Rydberg blockade on a 22-site patch of the square lattice, at detuning Δ = 3

22 atoms sit on a square grid of spacing 1 (dots are empty):
  .  .  1  2  3  .
  4  5  6  7  8  9
 10 11 12 13 14  .
  . 15 16 17 18  .
  . 19 20 21  .  .
  .  .  . 22  .  .
A radius of 1.6 blockades 60 pairs. No such pair may be doubly excited. In units of half the Rabi frequency, H = −Σ σˣᵢ − Δk on the allowed configurations, where k counts excited atoms and Δ = 3. Bound the lowest energy E₀.

Bounds, including those on Hψ/ψ, ⟨k⟩ and the cliques' levels, are rounded outwards (lower ones down, upper ones up). Widths come from the printed bounds.

Keeping the blockade only inside the cliques {1,2,6,7}, {3,8,9}, {4,5,10,11}, {12}, {13,14,17,18}, {15,16,19,20}, {21,22} enlarges the space, which can only lower the energy. Each clique is then a superatom whose drive grows as √size, with lowest level −(3 + √(9 + 4×4))/2 = −4, −(3 + √(9 + 4×3))/2 > −3.792, −(3 + √(9 + 4×2))/2 > −3.562 and −(3 + √(9 + 4×1))/2 > −3.303, so E₀ ≥ −4×4 − 3.792 − 3.562 − 3.303 = −26.657.

Off-diagonal elements are ≤ 0, so E₀ ≥ min Hψ/ψ for any ψ > 0 (Barta). The N(k) configurations with k excitations leave at most F(k) atoms free to be excited. Take ψ = 1.2ᵏ. Then Hψ/ψ (last column) is lowest for an excited set that leaves the most free:
k | N | such a set | its free atoms | F | −k/1.2 − 3k − 1.2F ≥
0 | 1 | {} | {1…22} | 22 | −26.4
1 | 22 | {22} | {1…19} | 19 | −26.64
2 | 171 | {19,22} | {1…14,17,18} | 16 | −26.87
3 | 594 | {4,19,22} | {1,2,3,6,7,8,9,12,13,14,17,18} | 12 | −25.9
4 | 964 | {9,18,19,22} | {1,2,4,5,6,7,10,11,12} | 9 | −26.14
5 | 711 | {1,3,4,19,22} | {12,13,14,17,18} | 5 | −25.17
6 | 206 | {1,4,12,18,19,22} | {3,8,9} | 3 | −26.6
7 | 12 | {1,3,4,12,14,19,21} | {} | 0 | −26.84
So this ψ gives E₀ ≥ −26.87. From above, ψ = 4.7ᵏ weights the rows by N×22.09ᵏ, mostly k = 5 (6.4%), k = 6 (40.8%) and k = 7 (52.5%). The unrounded weights give ⟨k⟩ ≥ 6.452, so E₀ ≤ −(3 + 2/4.7)⟨k⟩ ≤ −22.10.

Now let ψ be any function of k. Barta gives E₀ ≥ −26.23 if every ratio r(k) = ψ(k+1)/ψ(k) has F(k)r(k) ≤ 26.23 − 3k − k/r(k−1). Rounding each down:
  r(0) = 26.23/22 → 1.1922
  r(1) = (26.23 − 3 − 1/1.1922)/19 → 1.1784
  r(2) = (26.23 − 6 − 2/1.1784)/16 → 1.1582
  r(3) = (26.23 − 9 − 3/1.1582)/12 → 1.2199
  r(4) = (26.23 − 12 − 4/1.2199)/9 → 1.2167
  r(5) = (26.23 − 15 − 5/1.2167)/5 → 1.4241
  r(6) = (26.23 − 18 − 6/1.4241)/3 → 1.3389
and finally 26.23 − 21 − 7/1.3389 ≈ 0.0018 ≥ 0. This is a tridiagonal eigenproblem with squared off-diagonals (k+1)F(k) = 22, 38, 48, 48, 45, 30, 21. Rayleigh's upper bound replaces F(k) by its mean (k+1)N(k+1)/N(k), giving 22, 2²×171/22 ≈ 31.1, 3²×594/171 ≈ 31.3, 4²×964/594 ≈ 26.0, 5²×711/964 ≈ 18.4, 6²×206/711 ≈ 10.4, 7²×12/206 ≈ 2.85.

Barta's and Rayleigh's bounds, each optimized separately, with parameters counted after symmetry and widths relative to the 3.0064 that driving provably gains below −21:
  ψ(k), from the two tridiagonal eigenvalues (7 parameters): [−26.2294, −22.2960], 131%
  a factor per excited atom (22 parameters, 0.2 s): [−25.2568, −23.9533], 43%
  × a function of k (28 parameters, 0.2 s): [−24.7658, −23.9542], 27%
  × a factor per free atom (47 parameters, 1 s): [−24.1589, −23.9985], 5.3%
  × pair factors at distance 2 in the blockade graph (120 parameters, 10 s): [−24.1137, −23.9991], 3.8%
  eigenvector (all 2681 configurations): [−24.0065, −24.0064]

Eigenvectors also give E₀ ≥ −22.4692 at Δ = 2.75 and −25.5689 at 3.25. By concavity in Δ, the ground state's ⟨k⟩ lies between 4(24.0064 − 22.4692) = 6.1488 and 4(25.5689 − 24.0064) = 6.25. So a measurement finds one of the 12 maximum independent sets with probability ≥ ⟨k⟩ − 6 ≥ 0.1488 (numerically 0.43).